The monomer–dimer gas on a two-dimensional net with coordination 5, 7 and 8

The infinite net has sites A, B and C in each cell (r₁,r₂). The bonds are A–A(0,1), A–B, A–B(0,−1), A–B(0,1), A–C(1,0), A–C(1,−1), B–B(0,1), B–C, B–C(0,−1), B–C(0,1) and their translates, where a bare letter means cell 0. Dimers cover bonds, no two sharing a site, with activity z = 1/4. Bound the pressure p = lim (ln Z)/N per site.

Bounds are rounded outwards (lower ones down, upper ones up). Gaps and percentages come from the printed numbers.

By Heilmann–Lieb the matching polynomial's roots are real, with squares x ≤ 4(8 − 1) = 28. So p is the mean of g(x) = ½ ln(1 + (1/4)x), whose derivatives alternate in sign. By Godsil, ⟨xᵏ⟩ counts closed walks of length 2k on the tree of self-avoiding paths.

From A, the paths of 1, 2, … steps number 7, 41, 222, 1162, 5972, and the closed walks of 2, 4, … steps 7, 7² + 2×6 + 3×7 + 2×4 = 90, 7³ + 2×7×41 + 2×6² + 3×7² + 2×4² + 222 = 1390, then 23416 and 414500.
From B, the paths of 1, 2, … steps number 8, 44, 234, 1224, 6288, and the closed walks of 2, 4, … steps 8, 8² + 3×6 + 2×7 + 3×4 = 108, 8³ + 2×8×44 + 3×6² + 2×7² + 3×4² + 234 = 1704, then 28988 and 515438.
From C, the paths of 1, 2, … steps number 5, 33, 188, 974, 5018, and the closed walks of 2, 4, … steps 5, 5² + 2×6 + 3×7 = 58, 5³ + 2×5×33 + 2×6² + 3×7² + 188 = 862, then 14292 and 251312.
With seven rings of 3 bonds per cell, the mean first departs from that on the tree of all non-reversing paths at k = 3: 3998/3 − 6×7/3 = 3956/3.

For k = 0, 1, …, the moments mₖ = ⟨xᵏ⟩ begin 1, 20/3, 256/3, 3956/3, 22232, 393750, 21589900/3, 403308814/3. The means of (28 − x)xᵏ begin 64/3, 304/3, 3212/3, 44072/3, 228746, 11485100/3.

A Gauss, Radau or Lobatto rule replaces the spectrum by a few weighted nodes with the same moments up to order K, fixing none, one or both ends of x's range as nodes. The others are the roots of a polynomial that is orthogonal under the weight which vanishes at those ends. The rule integrates a Hermite interpolant of g, whose remainder has one sign, so rules with a node at 0 give lower bounds and the others upper bounds.
K = 1: Lobatto gives (16/21) g(0) + (5/21) g(28), so p ≥ 0.247.
   Gauss gives g(20/3), so p ≤ 0.491.
K = 2: Radau gives (23/48) g(0) + (25/48) g(64/5), so p ≥ 0.373.
   Radau gives (256/279) g(19/4) + (23/279) g(28) ≈ 0.359 + 0.086, so p ≤ 0.445.
K = 3: Lobatto gives 0.4194 g(0) + 0.5501 g(803/76) + (283/9275) g(28) ≈ 0 + 0.355 + 0.032, so p ≥ 0.387.
   Gauss, from the roots of 92x² − 1687x + 3396, gives 0.6822 g(2.302) + 0.3178 g(16.03) ≈ 0.1551 + 0.2560, so p ≤ 0.412.
K = 4: Radau, from the roots of 849x² − 20074x + 89015, gives 0.3105 g(0) + 0.47043 g(5.9132) + 0.21910 g(17.731) ≈ 0 + 0.21347 + 0.18541, so p ≥ 0.3988.
   Radau, from the roots of 416x² − 6780x + 11327, gives 0.63037 g(1.8898) + 0.3586 g(14.41) + 0.01101 g(28) ≈ 0.12195 + 0.27372 + 0.01145, so p ≤ 0.4072.
K = 5: Lobatto, from the roots of 385118x² − 8382136x + 32731909, gives 0.2850 g(0) + 0.4576 g(5.100) + 0.2535 g(16.67) + 0.003851 g(28) ≈ 0 + 0.18807 + 0.20817 + 0.00400, so p ≥ 0.4002.
   Gauss, from the roots of 165818x³ − 4796712x² + 33449839x − 32338172, gives 0.50246 g(1.1484) + 0.33419 g(9.0838) + 0.16335 g(18.695) ≈ 0.06341 + 0.19802 + 0.14178, so p ≤ 0.4033.

Gaps are relative to the last row's midpoint, p ≈ 0.402, and K = 9 is skipped.
K | p ≥ | p ≤ | gap/p
6 | 0.4016 | 0.4028 | 0.30%
7 | 0.40180 | 0.40223 | 0.11%
8 | 0.40199 | 0.40216 | 0.042%
10 | 0.402048 | 0.402073 | 0.0062%
These rules and 10 exact moments took 2 s. The Mayer series begins 5/6 − 4/3 + 989/288 − 2779/256 ≈ −7.921, with growing terms. Over a range of z, K = 8 gives:
z | p ≥ | p ≤
1/16 | 0.155751 | 0.155753
1/8 | 0.258736 | 0.258746
1/4 | 0.40199 | 0.40216
1/2 | 0.5851 | 0.5866
1 | 0.8030 | 0.8100
5/2 | 1.129 | 1.160

The covered share of the sites is ρ = ⟨zx/(1 + zx)⟩. Its derivatives in x alternate too, and the rules without the top node are Padé approximants. These are the first few.
ρ ≤ 20z/(3 + 20z) = 0.6250
ρ ≥ 100z/(15 + 192z) ≥ 0.3968
ρ ≤ (1840z + 10188z²)/(276 + 5061z + 10188z²) ≤ 0.5036
ρ ≥ (16980z + 184136z²)/(2547 + 60222z + 267045z²) ≥ 0.4593
ρ ≤ (3316360z + 53484832z² + 97014516z³)/(497454 + 14390136z + 100349517z² + 97014516z³) ≤ 0.4787
K = 10 gives 0.47279 ≤ ρ ≤ 0.47302. The Bethe approximation, which ignores rings, gives p ≈ 0.40277, and that lies 0.17% of p above the upper bound.